Klein–Gordon levels of a pion bound to a uniformly charged Al nucleus, from both sides

In the continuum in three dimensions (ħ = c = 1, unit mass), (E − V)²ψ = (1 − ∇²)ψ with V = −0.0949(3 − r²/6.76)/5.2 for r < 2.6 and −0.0949/r beyond. This models a fixed nucleus with Z = 13, with rounded parameters and no other forces, and mc² is taken as 139.6 MeV. Bound the lowest positive E for ℓ = 0, ℓ = 1 and ℓ = 2. Errors are relative to the binding energy 1 − E.

Bounds are rounded outwards (lower ones down, upper ones up). Errors come from the printed numbers; those marked "under" are worst cases, rounded up.

In each sector, and for any φ(r), completing a square gives 1 − ∇² ≥ M = 1 + φ′ + (2ℓ + 2)φ/r − φ². A solution needs (E − V)² ≥ M somewhere, and V ≤ 0, so E ≥ inf L with L = V + √M. From above, a trial energy E < 1 is at or above the level once ⟨(E − V)²⟩ ≥ 1 + ⟨p²⟩ in some state, so any reduced radial function u gives E ≤ ⟨V⟩ + √(1 + ⟨p²⟩ − ⟨V²⟩ + ⟨V⟩²). From a simple start, and with coefficients from convex optimization, each step adds the term that does best and can be rounded and proved in interval arithmetic, with near ties going to the shorter formula. A few of the others, picked by rank, are compared with it, using unrounded and uncertified optima. The tables give L at a few radii, the lower bound's error, and the time to round and prove it. Errors are measured from the middle of a validated node count's interval.

Take ℓ = 0. As V ≥ −0.0949/r, N = ½ + √(0.25 − 0.00900601) ≈ 0.990911 gives E ≥ N/√(N² + 0.00900601) ≥ 0.99544 (4.1%).
1. With φ = 0.0962, M = 0.1924/r + 0.99074556 and L ≥ 0.99536, tightest at r ≈ 2.6 and ∞.
2. Adding r e^(−2r) removes 34% of the error. That gain would be 96% as large with r/(4 + r²) and 84% with r/√(400 + r²). With φ = 0.0951 − 0.3r e^(−2r), M = 0.1902/r + 0.99095599 − 0.9e^(−2r) + 0.65706r e^(−2r) − 0.09r²e^(−4r) and L ≥ 0.99545, tightest at r ≈ 5.7 and ∞.
3. Adding r/√(4 + r²) removes 72% of the error. That gain would be 64% as large with e^(−0.5r) and 9.1% with r/(400 + r²). With φ = 0.038 − 0.17r e^(−2r) + 0.0557r/√(4 + r²), φ′ + 2φ/r = 0.076/r + 0.17(2r − 3)e^(−2r) + 0.1114(6 + r²)/(4 + r²)^(3/2) and L ≥ 0.995573, tightest at r ≈ 5.1 and 13.
A node count gives 0.99562168 < E < 0.99562169.
step | L(2) | L(7.3) | L(14) | L(25) | L(50) | error | time
1 | 0.99862 | 0.99551 | 0.99546 | 0.99542 | 0.99540 | 6.0% | 30 ms
2 | 1.00176 | 0.99547 | 0.99549 | 0.99549 | 0.99548 | 3.9% | 80 ms
3 | 0.997818 | 0.995579 | 0.995573 | 0.995579 | 0.995587 | 1.1% | 0.2 s
u = r e^(−0.091r) has ⟨p²⟩ = 0.008281, ⟨V⟩ ≈ −0.0084764 and ⟨V²⟩ ≈ 0.0001176, so the root is about 1.0041092 and E ≤ 0.995633 (0.26%). u = r^1.05 e^(−0.0955r) has ⟨p²⟩ ≈ 0.0082911364, ⟨V⟩ ≈ −0.0084921564 and ⟨V²⟩ ≈ 0.0001160056, so the root is about 1.0041151565 and E ≤ 0.9956231 (0.032%). The Schrödinger level, near 0.9956520 with its rest mass, is too high by about 0.69%.

Take ℓ = 1. As V ≥ −0.0949/r, N = ½ + √(2.25 − 0.00900601) ≈ 1.996995 gives E ≥ N/√(N² + 0.00900601) ≥ 0.998872767 (0.0024%).
1. With φ = 0.0483, M = 0.1932/r + 0.99766711 and L ≥ 0.998832, tightest at r = ∞.
2. Adding r/(2 + r) removes 99% of the error. That gain would be about as large with r/(4 + r²). With φ = 0.0498 − 0.00235r/(2 + r), M = 0.1992/r + 0.99751996 − 0.01175/(2 + r) + 0.00023406r/(2 + r) + 0.00235r/(2 + r)² − 0.0000055225r²/(2 + r)² and L ≥ 0.99887239, tightest at r ≈ 46.
3. Adding r/√(4 + r²) removes 92% of the error. That gain would be 86% as large with r/(25 + r²). With φ = 0.0516 − 0.00152r/(2 + r) − 0.0026125r/√(4 + r²), φ′ + 4φ/r = 0.2064/r − 0.00304(5 + 2r)/(2 + r)² − 0.01045(5 + r²)/(4 + r²)^(3/2) and L ≥ 0.998872763, tightest at r ≈ 47.
A node count gives 0.9988727944 < E < 0.9988727946.
step | L(10) | L(29) | L(49) | L(76) | L(100) | error | time
1 | 0.998968 | 0.998890 | 0.998868 | 0.998856 | 0.998851 | 3.6% | 20 ms
2 | 0.99888255 | 0.99887275 | 0.99887240 | 0.99887258 | 0.99887274 | 0.036% | 80 ms
3 | 0.998872802 | 0.998872766 | 0.998872763 | 0.998872765 | 0.998872768 | 0.0028% | 0.2 s
u = r² e^(−0.048r) has ⟨p²⟩ = 36/15625 = 0.002304, ⟨V⟩ ≈ −0.002277573 and ⟨V²⟩ ≈ 0.000006913, so the root is about 1.001150475 and E ≤ 0.99887291 (0.010%).

Take ℓ = 2. As V ≥ −0.0949/r, N = ½ + √(6.25 − 0.00900601) ≈ 2.9981981487 gives E ≥ N/√(N² + 0.00900601) ≥ 0.9994994406415 (under 2×10⁻⁶%).
1. With φ = 0.0322, M = 0.1932/r + 0.99896316 and L ≥ 0.999481, tightest at r = ∞.
2. Adding r/(5 + r) removes 99% of the error. That gain would be about as large with r/√(100 + r²). With φ = 0.03258 − 0.00096r/(5 + r), M = 0.19548/r + 0.9989385436 − 0.00672/(5 + r) + 0.0000625536r/(5 + r) + 0.00096r/(5 + r)² − 0.0000009216r²/(5 + r)² and L ≥ 0.99949929, tightest at r ≈ 100.
3. Adding e^(−0.2r) removes 94% of the error. That gain would be 106% as large with r/√(25 + r²) (which couldn't be rounded and proved). With φ = 0.032067 − 0.0004327r/(5 + r) + 0.0006e^(−0.2r), φ′ + 6φ/r = 0.192402/r − 0.0004327(35 + 6r)/(5 + r)² + 0.00012(30/r − 1)e^(−0.2r) and L ≥ 0.9994994319, tightest at r ≈ 100.
A node count gives 0.99949944064 < E < 0.99949944065.
step | L(40) | L(69) | L(110) | L(150) | L(200) | error | time
1 | 0.999522 | 0.999506 | 0.999497 | 0.999493 | 0.999490 | 3.7% | 20 ms
2 | 0.99950077 | 0.99949945 | 0.99949929 | 0.99949935 | 0.99949944 | 0.030% | 90 ms
3 | 0.9994994940 | 0.9994994432 | 0.9994994323 | 0.9994994386 | 0.9994994483 | 0.0017% | 0.2 s
u = r³ e^(−0.032r) has ⟨p²⟩ = 16/15625 = 0.001024, ⟨V⟩ ≈ −0.0010122667 and ⟨V²⟩ ≈ 0.0000012296, so the root is about 1.0005117666 and E ≤ 0.999499500 (0.012%). u = r^3.01 e^(−0.0318r) has ⟨p²⟩ ≈ 0.00100453418, ⟨V⟩ ≈ −0.00100259801 and ⟨V²⟩ ≈ 0.00000120544, so the root is about 1.00050204095 and E ≤ 0.9994994430 (0.00047%).

Without the node counts, the best bounds above put the steps from one of these levels to the next between 0.4536 and 0.4607 MeV, and between 0.087463 and 0.087484 MeV.